What spin conditions add to a lower bound

Example 1: the molecule C₃H₅NO (SMILES NC=C1CO1), in the valence orbitals of 6-31G

The molecule C₃H₅NO (SMILES NC=C1CO1, with its heavy atoms numbered from the left). Its nuclei are fixed at these points, in Å:
N −0.099 0.263 2.034
C2 0.002 −0.604 0.942
C3 0.024 −0.226 −0.315
C4 −0.012 −0.384 −1.741
O 0.018 0.893 −1.102
H6 0.044 1.23 1.775
H7 0.472 −0.005 2.823
H8 −0.002 −1.657 1.18
H9 0.891 −0.649 −2.281
H10 −0.944 −0.627 −2.239
We keep 28 electrons in 25 localized RHF/6-31G valence orbitals, freeze 10 core electrons and leave out everything beyond the span of the intrinsic atomic orbitals (built on a minimal ANO-RCC basis). Filled in Hartree–Fock: 1 = sp(N), 2 = σ(N–C2), 3 = σ(N–H6), 4 = σ(N–H7), 5 = σ(C2–C3), 6 = π(C2–C3), 7 = σ(C2–H8), 8 = σ(C3–C4), 9 = σ(C3–O), 10 = σ(C4–O), 11 = σ(C4–H9), 12 = σ(C4–H10), 13 = sp(O), 14 = p(O). Empty: 15 = σ*(N–C2), 16 = σ*(N–H6), 17 = σ*(N–H7), 18 = σ*(C2–C3), 19 = π*(C2–C3), 20 = σ*(C2–H8), 21 = σ*(C3–C4), 22 = σ*(C3–O), 23 = σ*(C4–O), 24 = σ*(C4–H9), 25 = σ*(C4–H10).

H is the Hamiltonian in these orbitals, defined by its integrals rounded to doubles, and E(singlet), E(triplet) and E(quintet) are its lowest energies at those spins, in this finite basis and not the continuum. Energies are in millihartree, measured from the Hartree–Fock energy, rounded to −245.59986 hartree. Hartree–Fock means the solution that our iterations reach, which need not be the lowest. Bounds are proved, rounding errors included, and other numbers are only computed. The bounds are rounded outwards, and the windows between them come from the printed numbers. A solve can stop short of its optimum, usually by under 0.1 millihartree, so two solves of the same program can differ slightly.

A lower bound L comes from a semidefinite program that writes H − L as a sum of squares, plus terms that vanish at this electron number and spin. The P, Q and G conditions supply the squares O†O in which O is a sum of terms a_p a_q (P), of terms a†_p a†_q (Q), or of terms a†_p a_q and a constant (G). The T2′ condition supplies (C + u)†(C + u) + (C + v)(C + v)†, whose three-body parts cancel. Here C is a sum of cubic terms a†_p a_q a_r, and u and v are sums of single annihilators. The T1 condition supplies C†C + CC† with C a sum of terms a_p a_q a_r. The dual program minimizes the energy over one- and two-electron density matrices that give the vanishing terms a zero mean and no allowed square a negative one. No real state need have these relaxed density matrices.

Upper bounds come from selected-CI trial states of up to about a million determinants. For each state we try two or more choices of orbitals and starting point, suggested by a rough solve at its spin with the part of T2′ defined below, and keep the most promising. The number in brackets after each upper bound is the state's second-order perturbation correction, which estimates how far the bound is from the truth, unless the search has missed a lower state. Where a second-order correction has too many terms to sum, we estimate it from a random sample of them. After the rough solve, each solve starts near the trial state's density matrices or from an earlier solution, so a relaxed value that hardly affects the lower bound can stay too close to the trial state's.

The vanishing terms have the form X Y, where Y annihilates the state and X is any one-electron operator or constant. Y = N̂ − N is always available. What else we may use depends on which state of total spin S we choose to describe.
- None of them. We average over a spin multiplet and say nothing of its S. The density matrices are then spin-symmetric, which makes the program small, but the bound holds for all spins at once.
- Singlet. We also use Y = S₊, S₋ and S_z, at no extra cost.
- S_z. We take a state with S_z = S and use Y = N̂↑ − N↑ and N̂↓ − N↓. That takes about three times as many variables, and the bound holds for every spin from S up.
- Mean of S². We average over the multiplet, and use Y = Ŝ² − S(S + 1) with a constant X, which keeps the program small.
- Highest weight. We take the state with S_z = S, and use Y = S₊ as well.
Below, T2′ means its doublet part, in which C has spin ½, for a singlet or an average, and otherwise its terms that change S_z by ½. All cubic conditions means T1 and the whole of T2′. Where the relaxed occupations differ greatly from the trial state's, either the search for a trial state has missed a lower state, or the conditions don't fix the occupations, as often happens when several states have similar energies.

To gauge the correlation, we look at some of the strongest pair excitations, which move both electrons of a filled orbital i to an empty one a. Each couples to Hartree–Fock by K = (ia|ia) and lies Δ above it, so mixing in that one alone changes the energy by Δ/2 − √(Δ²/4 + K²).
Pair excitations: π(C2–C3) → π*(C2–C3) has K = 135 and Δ = 781, which give −22.7; σ(C4–O) → σ*(C4–O) has K = 178 and Δ = 1761, which give −17.8; σ(C3–O) → σ*(C3–O) has K = 184 and Δ = 2093, which give −16.1.

The singlet, with S(S + 1) = 0, has E(singlet) ≤ −306.13 (−1.9).
spin condition | squares | relaxed ⟨Ŝ²⟩ | E(singlet) ≥ | window
none | P, Q and G | 0.02 | −415.89 | 109.76
none | with T2′ | 0.00 | −311.37 | 5.24
none | with all cubic conditions | 0.00 | −311.37 | 5.24
singlet | P, Q and G | 0.00 | −415.70 | 109.57
singlet | with T2′ | 0.00 | −311.37 | 5.24
Some orbitals' occupations, with the singlet condition:
orbital | trial state | relaxed, with P, Q and G | relaxed, with T2′
π(C2–C3) | 1.93 | 1.91 | 1.93
π*(C2–C3) | 0.08 | 0.11 | 0.09
σ*(C3–C4) | 0.03 | 0.05 | 0.03
σ*(C4–O) | 0.04 | 0.06 | 0.04

The triplet, with S(S + 1) = 2, has E(triplet) ≤ −103.17 (−2.8).
spin condition | squares | relaxed ⟨Ŝ²⟩ | E(triplet) ≥ | window
S_z | P, Q and G | 2.02 | −216.14 | 112.97
S_z | with T2′ | 2.00 | −109.78 | 6.61
mean of S² | P, Q and G | 2.00 | −376.30 | 273.13
mean of S² | with T2′ | 2.00 | −237.91 | 134.74
mean of S² | with all cubic conditions | 2.00 | −236.63 | 133.46
highest weight | P, Q and G | 2.00 | −215.52 | 112.35
highest weight | with T2′ | 2.00 | −109.76 | 6.59
Some orbitals' occupations and spin densities n↑ − n↓, with the highest-weight condition:
orbital | trial state | relaxed, with P, Q and G | relaxed, with T2′
sp(N) | 1.85, 0.15 | 1.81, 0.18 | 1.84, 0.15
π(C2–C3) | 1.26, 0.73 | 1.34, 0.64 | 1.27, 0.72
p(O) | 1.89, 0.11 | 1.85, 0.14 | 1.88, 0.11
π*(C2–C3) | 0.97, 0.95 | 0.89, 0.85 | 0.96, 0.94
σ*(C3–C4) | 0.04, 0.00 | 0.07, 0.03 | 0.04, 0.00
σ*(C4–O) | 0.04, 0.00 | 0.09, 0.04 | 0.04, 0.00

The quintet, with S(S + 1) = 6, has E(quintet) ≤ 269.31 (−6.0).
spin condition | squares | relaxed ⟨Ŝ²⟩ | E(quintet) ≥ | window
S_z | P, Q and G | 6.02 | 133.18 | 136.13
S_z | with T2′ | 6.02 | 255.77 | 13.54
mean of S² | P, Q and G | 6.00 | −250.02 | 519.33
mean of S² | with T2′ | 6.00 | −54.81 | 324.12
mean of S² | with all cubic conditions | 6.00 | −52.27 | 321.58
highest weight | P, Q and G | 6.00 | 133.68 | 135.63
highest weight | with T2′ | 6.00 | 255.88 | 13.43
Some orbitals' occupations and spin densities n↑ − n↓, with the highest-weight condition:
orbital | trial state | relaxed, with P, Q and G | relaxed, with T2′
sp(N) | 1.85, 0.14 | 1.73, 0.26 | 1.83, 0.17
π(C2–C3) | 1.27, 0.72 | 1.32, 0.66 | 1.29, 0.71
σ(C3–C4) | 1.49, 0.49 | 1.67, 0.30 | 1.52, 0.46
σ(C4–O) | 1.77, 0.22 | 1.87, 0.10 | 1.79, 0.19
p(O) | 1.87, 0.13 | 1.61, 0.39 | 1.83, 0.17
π*(C2–C3) | 0.98, 0.95 | 0.92, 0.88 | 0.97, 0.94
σ*(C3–C4) | 0.39, 0.38 | 0.31, 0.28 | 0.39, 0.38
σ*(C4–O) | 0.59, 0.57 | 0.51, 0.46 | 0.56, 0.53

The best bounds in each spin's table give 196.37 ≤ E(triplet) − E(singlet) ≤ 208.20 and 359.05 ≤ E(quintet) − E(triplet) ≤ 379.07. So the singlet is the lowest of these. The triplet's bound with the S_z condition, −109.78, covers every higher spin too, so the ground state of H is a singlet.

Example 2: methoxyamine with its C–O bond stretched to 2.45 Å, in the valence orbitals of 6-31G

The definitions and methods carry over from above, with every symbol now referring to this example.

Methoxyamine (CH₅NO, SMILES CON), with its C–O bond stretched from 1.41 to 2.45 Å. Its nuclei are fixed at these points, in Å:
C 0.574 −1.748 0
O −0.758 0.309 0
N 0.098 1.457 0
H4 −0.152 −2.558 0
H5 1.204 −1.809 −0.892
H6 1.204 −1.809 0.892
H7 −0.158 1.998 −0.824
H8 −0.158 1.998 0.824
We keep 20 electrons in 17 localized RHF/6-31G valence orbitals, freeze 6 core electrons and leave out everything beyond the span of the intrinsic atomic orbitals (built on a minimal ANO-RCC basis). Filled in Hartree–Fock: 1 = σ(C–O), 2 = σ(C–H4), 3 = σ(C–H5), 4 = σ(C–H6), 5 = s(O), 6 = p(O), 7 = σ(O–N), 8 = sp(N), 9 = σ(N–H7), 10 = σ(N–H8). Empty: 11 = σ*(C–O), 12 = σ*(C–H4), 13 = σ*(C–H5), 14 = σ*(C–H6), 15 = σ*(O–N), 16 = σ*(N–H7), 17 = σ*(N–H8).

Energies are in millihartree, measured from the Hartree–Fock energy, rounded to −169.76488 hartree.

Pair excitations: σ(C–O) → σ*(C–O) has K = 173 and Δ = 561, which give −49.1; σ(O–N) → σ*(O–N) has K = 209 and Δ = 1640, which give −26.2; σ(N–H8) → σ*(N–H8) has K = 172 and Δ = 1868, which give −15.7.

The singlet, with S(S + 1) = 0, has E(singlet) ≤ −251.51 (−0.04).
spin condition | squares | relaxed ⟨Ŝ²⟩ | E(singlet) ≥ | window
none | P, Q and G | 0.07 | −304.72 | 53.21
none | with T2′ | 0.02 | −253.62 | 2.11
none | with all cubic conditions | 0.02 | −253.61 | 2.10
singlet | P, Q and G | 0.00 | −304.00 | 52.49
singlet | with T2′ | 0.00 | −253.59 | 2.08
Some orbitals' occupations, with the singlet condition:
orbital | trial state | relaxed, with P, Q and G | relaxed, with T2′
σ(C–O) | 1.67 | 1.68 | 1.67
sp(N) | 1.93 | 1.90 | 1.92
σ*(C–O) | 0.41 | 0.43 | 0.41
σ*(O–N) | 0.06 | 0.08 | 0.06

The triplet, with S(S + 1) = 2, has E(triplet) ≤ −221.06 (−0.02).
spin condition | squares | relaxed ⟨Ŝ²⟩ | E(triplet) ≥ | window
S_z | P, Q and G | 2.02 | −258.22 | 37.16
S_z | with T2′ | 2.00 | −222.12 | 1.06
mean of S² | P, Q and G | 2.00 | −279.59 | 58.53
mean of S² | with T2′ | 2.00 | −224.15 | 3.09
mean of S² | with all cubic conditions | 2.00 | −224.09 | 3.03
highest weight | P, Q and G | 2.00 | −257.99 | 36.93
highest weight | with T2′ | 2.00 | −222.10 | 1.04
Some orbitals' occupations and spin densities n↑ − n↓, with the highest-weight condition:
orbital | trial state | relaxed, with P, Q and G | relaxed, with T2′
σ(C–O) | 1.26, 0.74 | 1.29, 0.70 | 1.26, 0.74
s(O) | 1.96, 0.04 | 1.96, 0.04 | 1.96, 0.04
σ(O–N) | 1.94, 0.00 | 1.94, 0.00 | 1.94, 0.00
sp(N) | 1.78, 0.21 | 1.76, 0.22 | 1.79, 0.21
σ*(C–O) | 0.98, 0.95 | 0.98, 0.93 | 0.98, 0.95
σ*(O–N) | 0.07, 0.01 | 0.09, 0.03 | 0.07, 0.01

The quintet, with S(S + 1) = 6, has E(quintet) ≤ 51.20 (−0.01).
spin condition | squares | relaxed ⟨Ŝ²⟩ | E(quintet) ≥ | window
S_z | P, Q and G | 6.02 | 20.26 | 30.94
S_z | with T2′ | 6.00 | 50.49 | 0.71
mean of S² | P, Q and G | 6.00 | −123.43 | 174.63
mean of S² | with T2′ | 6.00 | −9.67 | 60.87
mean of S² | with all cubic conditions | 6.00 | −7.36 | 58.56
highest weight | P, Q and G | 6.00 | 20.60 | 30.60
highest weight | with T2′ | 6.00 | 50.53 | 0.67
Some orbitals' occupations and spin densities n↑ − n↓, with the highest-weight condition:
orbital | trial state | relaxed, with P, Q and G | relaxed, with T2′
σ(C–O) | 1.54, 0.46 | 1.53, 0.46 | 1.54, 0.46
s(O) | 1.96, 0.04 | 1.96, 0.04 | 1.96, 0.04
p(O) | 1.03, 0.97 | 1.06, 0.94 | 1.03, 0.96
sp(N) | 1.50, 0.49 | 1.50, 0.49 | 1.50, 0.49
σ(N–H7) | 1.94, 0.04 | 1.93, 0.04 | 1.94, 0.04
σ(N–H8) | 1.94, 0.04 | 1.93, 0.04 | 1.94, 0.04
σ*(C–O) | 1.01, 0.93 | 1.01, 0.92 | 1.01, 0.93
σ*(O–N) | 1.02, 0.96 | 1.00, 0.95 | 1.02, 0.96

The best bounds in each spin's table give 29.41 ≤ E(triplet) − E(singlet) ≤ 32.53 and 271.59 ≤ E(quintet) − E(triplet) ≤ 273.30. So the singlet is the lowest of these. The triplet's bound with the S_z condition, −222.12, covers every higher spin too, so the ground state of H is a singlet.

Example 3: the molecule C₂H₃NO (SMILES C1C2ON12) with its O–N bond stretched to 1.70 Å, in the valence orbitals of 6-31G

The definitions and methods carry over from above, with every symbol now referring to this example.

The molecule C₂H₃NO (SMILES C1C2ON12, with its heavy atoms numbered from the left), with its O–N bond stretched from 1.46 to 1.70 Å. Its nuclei are fixed at these points, in Å:
C1 −0.247 −0.082 −1.08
C2 0.046 0.688 0.148
O −0.409 −0.144 1.129
N 0.713 −0.537 −0.084
H5 0.22 0.227 −2.005
H6 −1.179 −0.624 −1.161
H7 0.445 1.671 0.316
We keep 22 electrons in 19 localized RHF/6-31G valence orbitals, freeze 8 core electrons and leave out everything beyond the span of the intrinsic atomic orbitals (built on a minimal ANO-RCC basis). Filled in Hartree–Fock: 1 = σ(C1–C2), 2 = σ(C1–N), 3 = σ(C1–H5), 4 = σ(C1–H6), 5 = σ(C2–O), 6 = σ(C2–N), 7 = σ(C2–H7), 8 = s(O), 9 = p(O), 10 = σ(O–N), 11 = sp(N). Empty: 12 = σ*(C1–C2), 13 = σ*(C1–N), 14 = σ*(C1–H5), 15 = σ*(C1–H6), 16 = σ*(C2–O), 17 = σ*(C2–N), 18 = σ*(C2–H7), 19 = σ*(O–N).

Energies are in millihartree, measured from the Hartree–Fock energy, rounded to −206.47925 hartree.

Pair excitations: σ(O–N) → σ*(O–N) has K = 189 and Δ = 1033, which give −33.5; σ(C2–O) → σ*(C2–O) has K = 179 and Δ = 2060, which give −15.4; σ(C2–N) → σ*(C2–N) has K = 155 and Δ = 1569, which give −15.2.

The singlet, with S(S + 1) = 0, has E(singlet) ≤ −273.30 (−0.87).
spin condition | squares | relaxed ⟨Ŝ²⟩ | E(singlet) ≥ | window
none | P, Q and G | 0.07 | −365.70 | 92.40
none | with T2′ | 0.00 | −277.53 | 4.23
none | with all cubic conditions | 0.00 | −277.53 | 4.23
singlet | P, Q and G | 0.00 | −364.25 | 90.95
singlet | with T2′ | 0.00 | −277.53 | 4.23
Some orbitals' occupations, with the singlet condition:
orbital | trial state | relaxed, with P, Q and G | relaxed, with T2′
σ(C2–N) | 1.95 | 1.93 | 1.95
σ(O–N) | 1.89 | 1.87 | 1.88
σ*(C2–N) | 0.05 | 0.07 | 0.05
σ*(O–N) | 0.13 | 0.19 | 0.13

The triplet, with S(S + 1) = 2, has E(triplet) ≤ −153.92 (−1.6).
spin condition | squares | relaxed ⟨Ŝ²⟩ | E(triplet) ≥ | window
S_z | P, Q and G | 2.02 | −245.99 | 92.07
S_z | with T2′ | 2.01 | −158.82 | 4.90
mean of S² | P, Q and G | 2.00 | −318.53 | 164.61
mean of S² | with T2′ | 2.00 | −198.66 | 44.74
mean of S² | with all cubic conditions | 2.00 | −197.02 | 43.10
highest weight | P, Q and G | 2.00 | −245.13 | 91.21
highest weight | with T2′ | 2.00 | −158.78 | 4.86
Some orbitals' occupations and spin densities n↑ − n↓, with the highest-weight condition:
orbital | trial state | relaxed, with P, Q and G | relaxed, with T2′
σ(C1–C2) | 1.92, 0.05 | 1.89, 0.07 | 1.91, 0.05
σ(C2–N) | 1.75, 0.21 | 1.74, 0.21 | 1.75, 0.21
p(O) | 1.40, 0.59 | 1.45, 0.54 | 1.41, 0.59
σ(O–N) | 1.82, 0.17 | 1.84, 0.15 | 1.82, 0.17
σ*(C2–N) | 0.09, 0.03 | 0.10, 0.04 | 0.09, 0.03
σ*(O–N) | 0.97, 0.87 | 0.96, 0.85 | 0.97, 0.87

The quintet, with S(S + 1) = 6, has E(quintet) ≤ 163.19 (−4.3).
spin condition | squares | relaxed ⟨Ŝ²⟩ | E(quintet) ≥ | window
S_z | P, Q and G | 6.03 | 65.77 | 97.42
S_z | with T2′ | 6.02 | 153.64 | 9.55
mean of S² | P, Q and G | 6.00 | −146.51 | 309.70
mean of S² | with T2′ | 6.00 | 11.07 | 152.12
mean of S² | with all cubic conditions | 6.00 | 14.29 | 148.90
highest weight | P, Q and G | 6.00 | 66.68 | 96.51
highest weight | with T2′ | 6.00 | 153.75 | 9.44
Some orbitals' occupations and spin densities n↑ − n↓, with the highest-weight condition:
orbital | trial state | relaxed, with P, Q and G | relaxed, with T2′
σ(C1–C2) | 1.70, 0.28 | 1.70, 0.26 | 1.70, 0.28
σ(C2–N) | 1.75, 0.24 | 1.69, 0.28 | 1.74, 0.24
p(O) | 1.43, 0.57 | 1.41, 0.58 | 1.43, 0.56
σ(O–N) | 1.77, 0.22 | 1.76, 0.23 | 1.77, 0.23
sp(N) | 1.52, 0.48 | 1.57, 0.41 | 1.52, 0.47
σ*(C1–C2) | 0.33, 0.30 | 0.31, 0.27 | 0.32, 0.30
σ*(C2–N) | 0.41, 0.38 | 0.40, 0.36 | 0.41, 0.38
σ*(O–N) | 0.99, 0.93 | 0.98, 0.90 | 0.99, 0.92

The best bounds in each spin's table give 114.52 ≤ E(triplet) − E(singlet) ≤ 123.61 and 307.67 ≤ E(quintet) − E(triplet) ≤ 321.97. So the singlet is the lowest of these. The triplet's bound with the S_z condition, −158.82, covers every higher spin too, so the ground state of H is a singlet.

Example 4: methyloxirane, in the valence orbitals of 6-31G

The definitions and methods carry over from above, with every symbol now referring to this example.

Methyloxirane (C₃H₆O, SMILES CC1CO1, with its heavy atoms numbered from the left). Its nuclei are fixed at these points, in Å:
C1 0.143 0.111 −1.507
C2 −0.476 −0.09 −0.148
C3 0.033 0.611 1.033
O 0.274 −0.752 0.829
H5 0.019 −0.786 −2.11
H6 1.205 0.319 −1.409
H7 −0.341 0.943 −2.013
H8 −1.531 −0.357 −0.158
H9 −0.637 0.852 1.851
H10 0.896 1.259 0.935
We keep 24 electrons in 22 localized RHF/6-31G valence orbitals, freeze 8 core electrons and leave out everything beyond the span of the intrinsic atomic orbitals (built on a minimal ANO-RCC basis). Filled in Hartree–Fock: 1 = σ(C1–C2), 2 = σ(C1–H5), 3 = σ(C1–H6), 4 = σ(C1–H7), 5 = σ(C2–C3), 6 = σ(C2–O), 7 = σ(C2–H8), 8 = σ(C3–O), 9 = σ(C3–H9), 10 = σ(C3–H10), 11 = sp(O), 12 = p(O). Empty: 13 = σ*(C1–C2), 14 = σ*(C1–H5), 15 = σ*(C1–H6), 16 = σ*(C1–H7), 17 = σ*(C2–C3), 18 = σ*(C2–O), 19 = σ*(C2–H8), 20 = σ*(C3–O), 21 = σ*(C3–H9), 22 = σ*(C3–H10).

Energies are in millihartree, measured from the Hartree–Fock energy, rounded to −191.80702 hartree.

Pair excitations: σ(C3–O) → σ*(C3–O) has K = 180 and Δ = 1910, which give −16.8; σ(C2–O) → σ*(C2–O) has K = 179 and Δ = 1910, which give −16.6; σ(C2–C3) → σ*(C2–C3) has K = 154 and Δ = 1615, which give −14.6.

The singlet, with S(S + 1) = 0, has E(singlet) ≤ −247.33 (−0.70).
spin condition | squares | relaxed ⟨Ŝ²⟩ | E(singlet) ≥ | window
none | P, Q and G | 0.01 | −336.92 | 89.59
none | with T2′ | 0.00 | −250.19 | 2.86
none | with all cubic conditions | 0.00 | −250.19 | 2.86
singlet | P, Q and G | 0.00 | −336.82 | 89.49
singlet | with T2′ | 0.00 | −250.19 | 2.86
Some orbitals' occupations, with the singlet condition:
orbital | trial state | relaxed, with P, Q and G | relaxed, with T2′
σ(C2–C3) | 1.97 | 1.95 | 1.97
σ*(C2–C3) | 0.04 | 0.05 | 0.04
σ*(C2–O) | 0.04 | 0.05 | 0.04
σ*(C3–O) | 0.04 | 0.05 | 0.04

The triplet, with S(S + 1) = 2, has E(triplet) ≤ 129.70 (−2.1).
spin condition | squares | relaxed ⟨Ŝ²⟩ | E(triplet) ≥ | window
S_z | P, Q and G | 2.02 | 10.91 | 118.79
S_z | with T2′ | 2.02 | 122.11 | 7.59
mean of S² | P, Q and G | 2.00 | −283.78 | 413.48
mean of S² | with T2′ | 2.00 | −158.40 | 288.10
mean of S² | with all cubic conditions | 2.00 | −157.72 | 287.42
highest weight | P, Q and G | 2.00 | 11.56 | 118.14
highest weight | with T2′ | 2.00 | 122.32 | 7.38
Some orbitals' occupations and spin densities n↑ − n↓, with the highest-weight condition:
orbital | trial state | relaxed, with P, Q and G | relaxed, with T2′
σ(C2–C3) | 1.46, 0.52 | 1.72, 0.24 | 1.55, 0.43
sp(O) | 1.81, 0.18 | 1.92, 0.08 | 1.85, 0.15
p(O) | 1.99, 0.00 | 1.55, 0.43 | 1.84, 0.15
σ*(C2–C3) | 0.55, 0.54 | 0.37, 0.33 | 0.51, 0.48
σ*(C2–O) | 0.21, 0.18 | 0.32, 0.27 | 0.23, 0.20
σ*(C3–O) | 0.27, 0.24 | 0.36, 0.32 | 0.30, 0.27

The quintet, with S(S + 1) = 6, has E(quintet) ≤ 494.28 (−3.0).
spin condition | squares | relaxed ⟨Ŝ²⟩ | E(quintet) ≥ | window
S_z | P, Q and G | 6.02 | 398.81 | 95.47
S_z | with T2′ | 6.01 | 487.55 | 6.73
mean of S² | P, Q and G | 6.00 | −131.31 | 625.59
mean of S² | with T2′ | 6.00 | 52.69 | 441.59
mean of S² | with all cubic conditions | 6.00 | 53.98 | 440.30
highest weight | P, Q and G | 6.00 | 399.42 | 94.86
highest weight | with T2′ | 6.00 | 487.61 | 6.67
Some orbitals' occupations and spin densities n↑ − n↓, with the highest-weight condition:
orbital | trial state | relaxed, with P, Q and G | relaxed, with T2′
σ(C2–C3) | 1.40, 0.59 | 1.44, 0.54 | 1.41, 0.58
σ(C2–O) | 1.87, 0.12 | 1.86, 0.12 | 1.87, 0.12
σ(C3–O) | 1.87, 0.12 | 1.87, 0.12 | 1.87, 0.12
sp(O) | 1.87, 0.13 | 1.87, 0.13 | 1.87, 0.13
p(O) | 1.07, 0.92 | 1.13, 0.86 | 1.08, 0.91
σ*(C2–C3) | 0.44, 0.42 | 0.44, 0.42 | 0.44, 0.42
σ*(C2–O) | 0.76, 0.73 | 0.72, 0.69 | 0.75, 0.72
σ*(C3–O) | 0.79, 0.76 | 0.76, 0.72 | 0.78, 0.76

The best bounds in each spin's table give 369.65 ≤ E(triplet) − E(singlet) ≤ 379.89 and 357.91 ≤ E(quintet) − E(triplet) ≤ 371.96. So the singlet is the lowest of these. The triplet's bound with the S_z condition, 122.11, covers every higher spin too, so the ground state of H is a singlet.

Example 5: formyl cyanide with its C2–H bond stretched to 1.25 Å, in the valence orbitals of 6-31G

The definitions and methods carry over from above, with every symbol now referring to this example.

Formyl cyanide (C₂HNO, SMILES O=CC#N, with its heavy atoms numbered from the left), with its C2–H bond stretched from 1.11 to 1.25 Å. Its nuclei are fixed at these points, in Å:
O −0.387 −1.573 0
C2 0.396 −0.669 0
C3 0.053 0.737 0
N −0.176 1.858 0
H 1.634 −0.836 0
We keep 20 electrons in 17 localized RHF/6-31G valence orbitals, freeze 8 core electrons and leave out everything beyond the span of the intrinsic atomic orbitals (built on a minimal ANO-RCC basis). Filled in Hartree–Fock: 1 = sp(O), 2 = p(O), 3 = σ(O–C2), 4 = πz(O–C2), 5 = σ(C2–C3), 6 = σ(C2–H), 7 = σ(C3–N), 8 = πz(C3–N), 9 = π(C3–N), 10 = sp(N). Empty: 11 = σ*(O–C2), 12 = πz*(O–C2), 13 = σ*(C2–C3), 14 = σ*(C2–H), 15 = σ*(C3–N), 16 = πz*(C3–N), 17 = π*(C3–N).

Energies are in millihartree, measured from the Hartree–Fock energy, rounded to −205.47173 hartree.

Pair excitations: πz(O–C2) → πz*(O–C2) has K = 168 and Δ = 828, which give −32.8; π(C3–N) → π*(C3–N) has K = 161 and Δ = 886, which give −28.3; πz(C3–N) → πz*(C3–N) has K = 159 and Δ = 879, which give −27.9.

The singlet, with S(S + 1) = 0, has E(singlet) ≤ −273.57 (−0.11).
spin condition | squares | relaxed ⟨Ŝ²⟩ | E(singlet) ≥ | window
none | P, Q and G | 0.04 | −342.91 | 69.34
none | with T2′ | 0.00 | −276.77 | 3.20
none | with all cubic conditions | 0.00 | −276.77 | 3.20
singlet | P, Q and G | 0.00 | −341.98 | 68.41
singlet | with T2′ | 0.00 | −276.77 | 3.20
Some orbitals' occupations, with the singlet condition:
orbital | trial state | relaxed, with P, Q and G | relaxed, with T2′
πz(O–C2) | 1.92 | 1.90 | 1.91
πz(C3–N) | 1.93 | 1.91 | 1.93
πz*(O–C2) | 0.09 | 0.14 | 0.09
πz*(C3–N) | 0.08 | 0.11 | 0.08

The triplet, with S(S + 1) = 2, has E(triplet) ≤ −121.18 (−0.22).
spin condition | squares | relaxed ⟨Ŝ²⟩ | E(triplet) ≥ | window
S_z | P, Q and G | 2.03 | −195.46 | 74.28
S_z | with T2′ | 2.01 | −124.81 | 3.63
mean of S² | P, Q and G | 2.00 | −285.23 | 164.05
mean of S² | with T2′ | 2.00 | −189.35 | 68.17
mean of S² | with all cubic conditions | 2.00 | −188.57 | 67.39
highest weight | P, Q and G | 2.00 | −194.55 | 73.37
highest weight | with T2′ | 2.00 | −124.76 | 3.58
Some orbitals' occupations and spin densities n↑ − n↓, with the highest-weight condition:
orbital | trial state | relaxed, with P, Q and G | relaxed, with T2′
p(O) | 1.14, 0.85 | 1.26, 0.71 | 1.15, 0.84
σ(C2–H) | 1.87, 0.09 | 1.86, 0.09 | 1.87, 0.09
πz(C3–N) | 1.93, 0.01 | 1.89, 0.04 | 1.93, 0.01
πz*(O–C2) | 0.91, 0.81 | 0.84, 0.74 | 0.90, 0.81
πz*(C3–N) | 0.21, 0.13 | 0.27, 0.18 | 0.21, 0.14
π*(C3–N) | 0.07, 0.00 | 0.12, 0.04 | 0.08, 0.00

The quintet, with S(S + 1) = 6, has E(quintet) ≤ 162.23 (−0.26).
spin condition | squares | relaxed ⟨Ŝ²⟩ | E(quintet) ≥ | window
S_z | P, Q and G | 6.03 | 88.85 | 73.38
S_z | with T2′ | 6.02 | 158.34 | 3.89
mean of S² | P, Q and G | 6.00 | −89.42 | 251.65
mean of S² | with T2′ | 6.00 | 33.14 | 129.09
mean of S² | with all cubic conditions | 6.00 | 35.31 | 126.92
highest weight | P, Q and G | 6.00 | 89.63 | 72.60
highest weight | with T2′ | 6.00 | 158.41 | 3.82
Some orbitals' occupations and spin densities n↑ − n↓, with the highest-weight condition:
orbital | trial state | relaxed, with P, Q and G | relaxed, with T2′
p(O) | 1.16, 0.83 | 1.25, 0.73 | 1.17, 0.82
σ(C2–H) | 1.85, 0.11 | 1.83, 0.13 | 1.85, 0.11
πz(C3–N) | 1.83, 0.12 | 1.73, 0.22 | 1.82, 0.13
π(C3–N) | 1.12, 0.86 | 1.26, 0.71 | 1.13, 0.85
sp(N) | 1.98, 0.01 | 1.89, 0.09 | 1.98, 0.01
πz*(O–C2) | 0.90, 0.81 | 0.86, 0.77 | 0.90, 0.80
πz*(C3–N) | 0.31, 0.25 | 0.41, 0.35 | 0.33, 0.27
π*(C3–N) | 0.84, 0.82 | 0.77, 0.74 | 0.83, 0.81

The best bounds in each spin's table give 148.81 ≤ E(triplet) − E(singlet) ≤ 155.59 and 279.59 ≤ E(quintet) − E(triplet) ≤ 286.99. So the singlet is the lowest of these. The triplet's bound with the S_z condition, −124.81, covers every higher spin too, so the ground state of H is a singlet.